The order of the levels of a charge with two screening lengths

In the continuum in three dimensions, H = −½∇² + V(r) in atomic units, with V(r) = −(12e^(−r) + 2e^(−4r))/r. A level's label starts with its number of radial nodes plus ℓ + 1. In what order do the lowest levels come, and how short a proof does each step have?

Bounds are rounded outwards (lower ones down, upper ones up), and each staircase's heights away from the curve that it bounds, sometimes with an extra margin. Gaps between levels come from the printed numbers.

At a fixed energy ε, w = √r times the radial function obeys w″ = Qw in the variable ln r, with Q = (ℓ + ½)² + 2r²(V − ε). By Sturm's theorem its zeros count the sector's levels below ε, and raising Q can only remove zeros. So a staircase above Q can prove that one level is below ε, and a staircase below Q that the next is above. The table lists consecutive levels from a validated integration, with the running number of states, not counting spin. It then gives the gap to the next level, between the middles of their intervals and relative to the lower one's binding energy, a separating ε, and the fewest steps found for the two staircases, with at most 60 each and round radii.

level | E between | states | gap | ε | steps
1s | −80.07 and −80.06 | 1 | 86% | −32 | 5 + 4
2s | −10.846 and −10.845 | 2 | 6.7% | – | none found
2p | −10.119 and −10.118 | 5 | 87% | −6 | 7 + 6
3s | −1.358 and −1.357 | 6 | 23% | – | none found
3p | −1.040 and −1.039 | 9 | 60% | −0.7 | 25 + 9
3d | −0.4159 and −0.4158 | 14 | 99.99% | −0.2 | 15 + 12
4s | −0.00003031 and −0.00003030 | 15 | – | – | –

Two of these pairs of staircases are written out below. On a step of height ±k², let a be k times its length in ln r. Then y = w′/w becomes k(y + k tanh a)/(k + y tanh a) for +k², and k(y − k tan a)/(k + y tan a) for −k². A finite first step starts w at y = k, and the last step adds a zero if it's entered with y < −k. A wall is an infinitely high step, which starts w at zero or ends the count. Each row gives the radius where a step ends, its height (proved in interval arithmetic), a, the new y and the zeros so far. The proof itself uses unrounded a and y.

For 3p < −0.7, Q = 2.25 + 1.4r² − 24r e^(−r) − 4r e^(−4r), and a staircase above Q must give at least two zeros:
r | height | a | y | zeros
0.041 | 2.26 | – | 1.503 | 0
0.067 | 1.17 | 0.5312 | 1.211 | 0
0.088 | 0.55 | 0.2022 | 1.025 | 0
0.11 | 0.08 | 0.06311 | 0.8489 | 0
0.13 | −0.38 | 0.1030 | 0.6874 | 0
0.15 | −0.77 | 0.1256 | 0.5247 | 0
0.17 | −1.14 | 0.1336 | 0.3576 | 0
0.19 | −1.49 | 0.1358 | 0.1835 | 0
0.215 | −1.82 | 0.1668 | −0.04265 | 0
0.24 | −2.21 | 0.1635 | −0.2893 | 0
0.27 | −2.56 | 0.1885 | −0.6157 | 0
0.31 | −2.96 | 0.2377 | −1.130 | 0
0.36 | −3.43 | 0.2769 | −2.005 | 0
0.59 | −3.93 | 0.9794 | 9.802 | 1
0.97 | −5.33 | 1.148 | 0.4480 | 1
1.1 | −4.89 | 0.2781 | −0.1734 | 1
1.25 | −4.19 | 0.2617 | −0.7383 | 1
1.4 | −3.31 | 0.2062 | −1.223 | 1
1.55 | −2.29 | 0.1540 | −1.667 | 1
1.75 | −0.76 | 0.1058 | −2.207 | 1
1.95 | 0.92 | 0.1038 | −2.766 | 1
2.25 | 3.65 | 0.2734 | −3.677 | 1
2.8 | 9.14 | 0.6612 | −6.518 | 1
4.6 | 30.77 | 2.754 | 6.136 | 2
∞ | wall | – | – | 2

For 3d > −0.7, Q = 6.25 + 1.4r² − 24r e^(−r) − 4r e^(−4r), and a staircase below Q must give no zeros:
r | height | a | y | zeros
0.225 | 1.64 | – | 1.281 | 0
0.32 | 0.46 | 0.2389 | 0.9979 | 0
0.42 | −0.44 | 0.1804 | 0.6881 | 0
0.53 | −1.1 | 0.2440 | 0.3671 | 0
1.1 | −1.62 | 0.9294 | −0.9647 | 0
1.35 | −0.9 | 0.1943 | −1.439 | 0
1.65 | 0.37 | 0.1221 | −1.916 | 0
2.1 | 2.44 | 0.3767 | −2.425 | 0
∞ | 6.25 | – | k ≈ 2.500 | 0

For 3d < −0.2, Q = 6.25 + 0.4r² − 24r e^(−r) − 4r e^(−4r), and a staircase above Q must give at least one zero:
r | height | a | y | zeros
0.175 | 6.26 | – | 2.502 | 0
0.27 | 2.39 | 0.6704 | 1.750 | 0
0.35 | 0.97 | 0.2556 | 1.382 | 0
0.43 | 0.04 | 0.04117 | 1.082 | 0
0.51 | −0.69 | 0.1417 | 0.8127 | 0
0.59 | −1.26 | 0.1636 | 0.5605 | 0
0.71 | −1.68 | 0.2400 | 0.2201 | 0
1.1 | −2.09 | 0.6329 | −0.7560 | 0
1.3 | −1.6 | 0.2113 | −1.178 | 0
1.5 | −0.89 | 0.1350 | −1.574 | 0
1.75 | 0.18 | 0.06540 | −2.040 | 0
2.1 | 1.85 | 0.2480 | −2.690 | 0
2.75 | 5.06 | 0.6066 | −4.179 | 0
4.9 | 14.98 | 2.236 | 7.166 | 1
∞ | wall | – | – | 1

For 4s > −0.2, Q = 0.25 + 0.4r² − 24r e^(−r) − 4r e^(−4r), and a staircase below Q must give at most three zeros:
r | height | a | y | zeros
0.0057 | 0.09 | – | 0.3000 | 0
0.0145 | −0.15 | 0.3616 | 0.1187 | 0
0.0255 | −0.44 | 0.3745 | −0.1326 | 0
0.043 | −0.89 | 0.4929 | −0.6917 | 0
0.072 | −1.58 | 0.6479 | −2.816 | 0
0.21 | −4.19 | 2.191 | 0.01680 | 1
0.31 | −5.53 | 0.9159 | −3.017 | 1
1.8 | −8.31 | 5.071 | 1.234 | 3
2.3 | −5.61 | 0.5806 | −0.2384 | 3
2.85 | −3.17 | 0.3817 | −1.007 | 3
3.8 | −0.46 | 0.1951 | −1.616 | 3
∞ | 3.98 | – | k ≈ 1.995 | 3